Lower bounds from spin-reflection positivity for the complete graph on 8 sites in the attractive Hubbard model

The eight sites have one orbital each, and the 28 bonds are 1–2–…–8, 1–3, 1–4, 1–5, 1–6, 1–7, 1–8, 2–4, 2–5, 2–6, 2–7, 2–8, 3–5, 3–6, 3–7, 3–8, 4–6, 4–7, 4–8, 5–7, 5–8 and 6–8. The Hamiltonian is H = −t Σ hᵢⱼ + U Σ nᵢ↑nᵢ↓, where hᵢⱼ = Σσ (c†ᵢσ cⱼσ + h.c.) hops along a bond. Here t = 1 and U = −2, so energies are in units of t.

E(N) is the lowest energy of this finite lattice model with N electrons. We certify E(6) and its even neighbours.

Bounds are rounded outwards (lower ones down, upper ones up), unless marked ≈. Differences and percentages come from the printed numbers.

Every multiplet of 6 electrons has a state with three of each spin. Its amplitudes form a 56×56 matrix W, indexed by the up and down occupations a and b. H acts as L(W) = TW + WT + D∘W, where T is the one-body operator for three spinless fermions, ∘ multiplies entries and D(a, b) = −2a·b. So D is minus a Gram matrix.

Replacing a Hermitian W by |W| can't raise that term and changes no other, so some lowest state has W₀ ⪰ 0 (Lieb). If W ≻ 0 and L(W) ⪰ eW, then E(6) tr(W₀W) = tr(W₀L(W)) ≥ e tr(W₀W). This matrix form of Barta's bound needs only 56×56 factorizations for 3,136 amplitudes. The one-electron levels are −7 and 1 (seven times). W = 1 has L(W) = 2T − 6, so the lowest three give e ≈ 2×(−5.000) − 6 = −16.000. The best determinant found gives −14.33333 and a converged Lanczos vector −14.81024. Errors below are measured from the latter, as shares of the correlation energy between the two, 0.47691.

The matrix exp(−βT) is a number-projected BCS state, and multiplying its entries by exp(−gD), a Gutzwiller factor, keeps it positive. With tr W² = 1 and δ = 10⁻⁷ added to the diagonal, the largest e and the Rayleigh quotient bracket E(6) (a dash is below −100):

β | g = 0 | g = 0.05 | g = 0.1 | g = 0.2 | g = 0.3
0.3 | [−14.864, −14.764] | [−14.92, −14.64] | [−14.97, −14.44] | [−15.07, −13.85] | [−15.17, −13.0]
0.5 | [−41, −14.787] | [−14.821, −14.8084] | [−14.870, −14.752] | [−14.97, −14.41] | [−15.07, −13.8]
0.7 | [–, −14.758] | [−17.3, −14.8091] | [−14.851, −14.783] | [−14.95, −14.50] | [−15.05, −13.94]
1.5 | [–, −14.750] | [−19.1, −14.8075] | [−14.846, −14.789] | [−14.95, −14.52] | [−15.05, −13.97]
3 | [–, −14.750] | [−19.1, −14.8075] | [−14.846, −14.789] | [−14.95, −14.52] | [−15.05, −13.97]
10 | [–, −14.750] | [−19.1, −14.8075] | [−14.846, −14.789] | [−14.95, −14.52] | [−15.05, −13.97]

The best lower bound here, at β = 0.5 and g = 0.05, errs by 2.3%, and the best upper bound, at β = 0.7 and g = 0.05, by 0.24%. The latter state's own lower bound is worse than that of W = 1.

After 2 Lanczos steps, W's eigenvalues begin 0.218, 0.218, 0.218, 0.218 and 0.218. With δ = 10⁻⁷ it proves −14.81026 ≤ E(6) ≤ −14.81024, in <0.01 s. Other sectors go the same way.

N | size of W | free electrons | E(N) ≥ | E(N) ≤ | E(N) − E(N − 2)
2 | 8 | −14.000 | −14.2802 | −14.2801 | –
4 | 28 | −12.000 | −14.5499 | −14.5498 | [−0.2698, −0.2696]
6 | 56 | −10.000 | −14.8103 | −14.8102 | [−0.2605, −0.2603]
8 | 70 | −8.000 | −15.0623 | −15.0622 | [−0.2521, −0.2519]
10 | 56 | −6.000 | −15.3067 | −15.3066 | [−0.2445, −0.2443]

So at N = 6 the next pair costs 0.0082 to 0.0086 more than the last, against 0.000 for free electrons.